Enclosing the natural occupation numbers of triplet NaN

NaN has a bond of 2.24 Å, with z pointing from Na to N. Ĥ is the Coulomb Hamiltonian of 6 electrons (12 more are frozen) in 10 orbitals: 5σ² 6σ² 2π² of Hartree–Fock (ROHF) in cc-pVTZ, and the 6 virtual combinations with the largest summed exchange integrals with them. Its rounded integrals define a finite-basis problem, not the continuum one. Energies are in mEh, with totals counted from E(ROHF) = −216.225 Eh. The spin-averaged Fock levels are 5σ −799 (92% on N), 6σ −266 (92% on N), 2π −38 (98% on N), 7σ 3007, 3π 3200, 8σ 3267 and 1δ 3325. Percentages are uncertified weights of orbitals on atoms and, below, of vectors in excitations i → a of the ROHF determinant (only the largest are listed).

ψ is the lowest of 1746 ³A₂ states (in C₂v), and n₁ ≥ … ≥ n₁₀ are the eigenvalues of its spin-summed one-electron density matrix. Given sharp floors L under its energy and β under the next level, bound them from the energies E and occupations of trial states φ: Ritz vectors in the Hartree–Fock determinant's Krylov spaces. Bounds are rounded outwards. Widths are taken from the printed bounds; other table entries, intermediate steps and diagnostics use unrounded values.

As an exception, sums of occupations come from their rounded bounds. The margin (±) from Weyl's inequality is rounded up.

The second ³A₂ level (93% 6σ → 7σ), rounded down, is β = 2644. A verified Cholesky factorization of Ĥ − β plus a rank-one term proves that only ψ lies below it (this step needs the whole matrix, and is not timed below). A converged Temple bound gives L ≈ −46.270. By Eckart, the angle between φ and ψ has sin²θ ≤ (E − L)/(β − L). Half of any orbital's occupation is a probability, sin²α, and no measurement separates two states by more than their angle, so α moves by at most θ. By min–max this holds for each n_k.

Krylov 4 lies 0.022711 above L, so θ ≤ arcsin √(0.022711/2690.270) ≈ 0.002906. Its n₅ = 0.00282 has α = 0.0376, so ψ's lies between 2 sin²(0.0376 − θ) and 2 sin²(0.0376 + θ), in [0.00240, 0.00328]. Its n₂ = 1.99239 has α = 1.5091, so ψ's lies between 2 sin²(1.5091 − θ) and 2 sin²(1.5091 + θ), in [1.9916, 1.9931]. Weyl's inequality with the trace distance gives only n₅ = 0.0028 ± 0.00582, which does not even prove it positive. The last column divides by the uncertified true n₅ = 0.00279.
φ | dimension | ms to find φ | E − L | θ ≤ | true θ (uncertified) | n₂ of φ | of ψ | n₅ of φ | of ψ | width/n₅
ROHF | 1 | <0.1 | 46.3 | 0.132 | 0.098 | 2 | [1.965, 2] | 0 | [0, 0.035] | 13
Krylov 2 | 2 | 10 | 3.45 | 0.0359 | 0.029 | 1.9945 | [1.984, 2] | 0.0027 | [0, 0.011] | 3.9
Krylov 4 | 4 | 22 | 0.0227 | 0.00291 | 0.0018 | 1.9924 | [1.9916, 1.9931] | 0.0028 | [0.00240, 0.00328] | 0.32
Krylov 6 | 6 | 33 | 0.000668 | 0.000499 | 0.00038 | 1.9923 | [1.99213, 1.99239] | 0.0028 | [0.00272, 0.00287] | 0.054
Krylov 8 | 8 | 44 | 3.49×10⁻⁵ | 0.000115 | 7.6×10⁻⁵ | 1.9922 | [1.992219, 1.992276] | 0.0028 | [0.002776, 0.002811] | 0.013

With Krylov 8's θ ≤ 0.000115:
occupation | φ's natural orbital | in φ | α | in ψ
n₁ | 93% 6σ | 1.99501 | 1.52084 | [1.994990, 1.995037]
n₂ | 93% 5σ | 1.99225 | 1.50850 | [1.992219, 1.992276]
n₃, n₄ | 100% 2π | 0.99973 | 0.78527 | [0.99950, 0.99997]
n₅ | 55% 7σ | 0.00279 | 0.03738 | [0.002776, 0.002811]
n₆, n₇ | 100% 3π | 0.00246 | 0.03504 | [0.002439, 0.002471]
n₈, n₉ | 100% 1δ | 0.00234 | 0.03418 | [0.002320, 0.002352]
n₁₀ | 55% 8σ | 0.00089 | 0.02113 | [0.000883, 0.000903]

The weak occupations, from n₅ on, add up to [0.01317, 0.01336], while 6 less the others gives [0.0127, 0.0138]. Between 0.02 and 1.98, a common rule for choosing active orbitals, lie n₃ to n₄, and provably no others. Lowering L by 0.1 would widen n₅ to [0.0019, 0.0038], by 1 to [0.0006, 0.0065] and by 10 to [0, 0.020].

Varying Na–N, with new orbitals, Krylov 8 gives:
Na–N | E − L | β − L | θ ≤ | n₂ of φ | of ψ | n₅ of φ | of ψ
1.90 Å | 3.22×10⁻⁵ | 2800 | 0.000108 | 1.9925 (5σ) | [1.992479, 1.992532] | 0.0026 (8σ) | [0.002572, 0.002603]
2.24 Å | 3.49×10⁻⁵ | 2690 | 0.000115 | 1.9922 (5σ) | [1.992219, 1.992276] | 0.0028 (7σ) | [0.002776, 0.002811]
2.60 Å | 6.35×10⁻⁵ | 2567 | 0.000158 | 1.9919 (5σ) | [1.991890, 1.991971] | 0.0032 (7σ) | [0.003134, 0.003185]
3.00 Å | 0.000232 | 2278 | 0.000320 | 1.9912 (5σ) | [1.99112, 1.99129] | 0.0040 (7σ) | [0.00398, 0.00411]
3.60 Å | 0.00520 | 1322 | 0.00199 | 1.9881 (6σ) | [1.9875, 1.9888] | 0.0087 (7σ) | [0.0081, 0.0093]

So n₅ rises at each step from 1.90 Å to 3.60 Å.